The order of the low levels of LiHeH⁴⁺ (triangle with sides R and 3R/2 at 90°, R = 1.25 bohr)

Two electrons move in the continuum around fixed nuclei: He is a distance R from H and Li is 3R/2 from it, at an angle of 90°, where R = 1.25. In atomic units Ĥ = h₁ + h₂ + 1/r₁₂, with h = −∇²/2 − 2/r_He − 1/r_H − 3/r_Li. Energies omit the nuclear repulsion, 2/1.25 + 3/1.875 + 6/2.253 ≈ 5.863. The point group is Cs, with He at (1.25, 0, 0), H at (0.42, −0.93, 0) and Li at (−0.98, 0.31, 0). Levels are numbered 1¹A′, 2¹A′, … in each sector. How much of their order can be proved?

Bounds are rounded outwards (lower ones down, upper ones up). Gaps come from the printed numbers.

The states of h below −1.05 are counted by the eigenvalues above 1 of its Birman–Schwinger kernel. Expanding that in 1950 Sturmians, with a bound on the rest, shows that eigenvalue number 23 is at most 0.985, so there are only 22: 15×a′ + 7×a″. Gaussian orbitals |i⟩ approximate those, and 5×a′ + 2×a″ more allow for correlation. Bounds on their residuals prove h ≥ Σ eᵢ|i⟩⟨i| − 1.05(1 − P), where P projects on all 29. These are the main ones used below, with their radius about the centre of charge, their mean inverse distance from each kind of centre (which shows where they sit) and their e:

orbital | √⟨r²⟩ | ⟨1/r_He⟩ | ⟨1/r_H⟩ | ⟨1/r_Li⟩ | e
1a′ | 1.15 | 0.45 | 0.55 | 2.98 | −5.942
2a′ | 1.33 | 1.87 | 0.98 | 0.53 | −4.265
3a′ | 1.45 | 0.94 | 1.16 | 0.67 | −2.929
1a″ | 1.65 | 0.55 | 0.59 | 0.73 | −2.533
4a′ | 1.6 | 0.71 | 0.59 | 0.81 | −2.506

Without repulsion a configuration has its bare energy, the sum of its e. A state with an electron outside P is only known to lie above −5.942 − 1.05 = −6.992, a ceiling on every bound from these orbitals. Bazley's projection restores part of the repulsion: by Cauchy–Schwarz, 1/r₁₂ is at least the operator that is (Q r₁₂ Q)⁻¹ on a set Q of configurations and 0 elsewhere, so that replacement lowers every level. Here Q holds all 841 products, and the true Ĥ in the same space gives upper bounds (24 s). Each gap is relative to the level's distance below the one-electron ion at −5.936.

level | leading configuration (uncertified) | its bare energy | lower | upper | gap
1¹A′ | (1a′)² 90% | −5.942 − 5.942 = −11.884 | −10.348 | −10.193 | 3.6%
1³A′ | 1a′ 2a′ over 99% | −5.942 − 4.265 = −10.207 | −9.721 | −9.688 | 0.88%
2¹A′ | 1a′ 2a′ 91% | −5.942 − 4.265 = −10.207 | −9.675 | −9.619 | 1.5%
2³A′ | 1a′ 3a′ 97% | −5.942 − 2.929 = −8.871 | −8.311 | −8.282 | 1.2%
3¹A′ | 1a′ 3a′ 92% | −5.942 − 2.929 = −8.871 | −8.272 | −8.231 | 1.8%
1³A″ | 1a′ 1a″ 92% | −5.942 − 2.533 = −8.475 | −7.879 | −7.859 | 1.0%
1¹A″ | 1a′ 1a″ 86% | −5.942 − 2.533 = −8.475 | −7.850 | −7.823 | 1.4%
3³A′ | 1a′ 4a′ 92% | −5.942 − 2.506 = −8.448 | −7.825 | −7.799 | 1.4%
4¹A′ | 1a′ 4a′ 86% | −5.942 − 2.506 = −8.448 | −7.752 | −7.694 | 3.3%

The same calculation puts every other level at −7.545 or above, so exactly 5·1 + 4·3 = 17 states lie lower, counting each level's spin and spatial degeneracy. The proved order is 1¹A′ < 1³A′ < 2¹A′ < 2³A′ < 3¹A′ < 1³A″ < {1¹A″, 3³A′} < 4¹A′, with overlapping enclosures in braces.

Separate Temple–Lehmann bounds with correlated Gaussians narrow 1¹A′ to [−10.205407, −10.205279], 1³A′ to [−9.6894597, −9.6893928] and 1³A″ to [−7.86314, −7.86200].

Where one configuration makes up at least half of both a triplet and a singlet of the same symmetry, the best of these enclosures test Hund's rule. The means are those of the pure configuration in each spin:

configuration | levels | ⟨r₁₂⟩ | ⟨1/r₁₂⟩ | singlet − triplet | lower level
1a′ 2a′ | 1³A′, 2¹A′ | 2.17, 2.13 | 0.500, 0.545 | [0.0143928, 0.0704597] | triplet
1a′ 3a′ | 2³A′, 3¹A′ | 1.94, 1.89 | 0.600, 0.684 | [0.010, 0.080] | triplet
1a′ 1a″ | 1³A″, 1¹A″ | 1.78, 1.70 | 0.670, 0.764 | [0.01200, 0.04014] | triplet
1a′ 4a′ | 3³A′, 4¹A′ | 1.78, 1.69 | 0.689, 0.828 | [0.047, 0.131] | triplet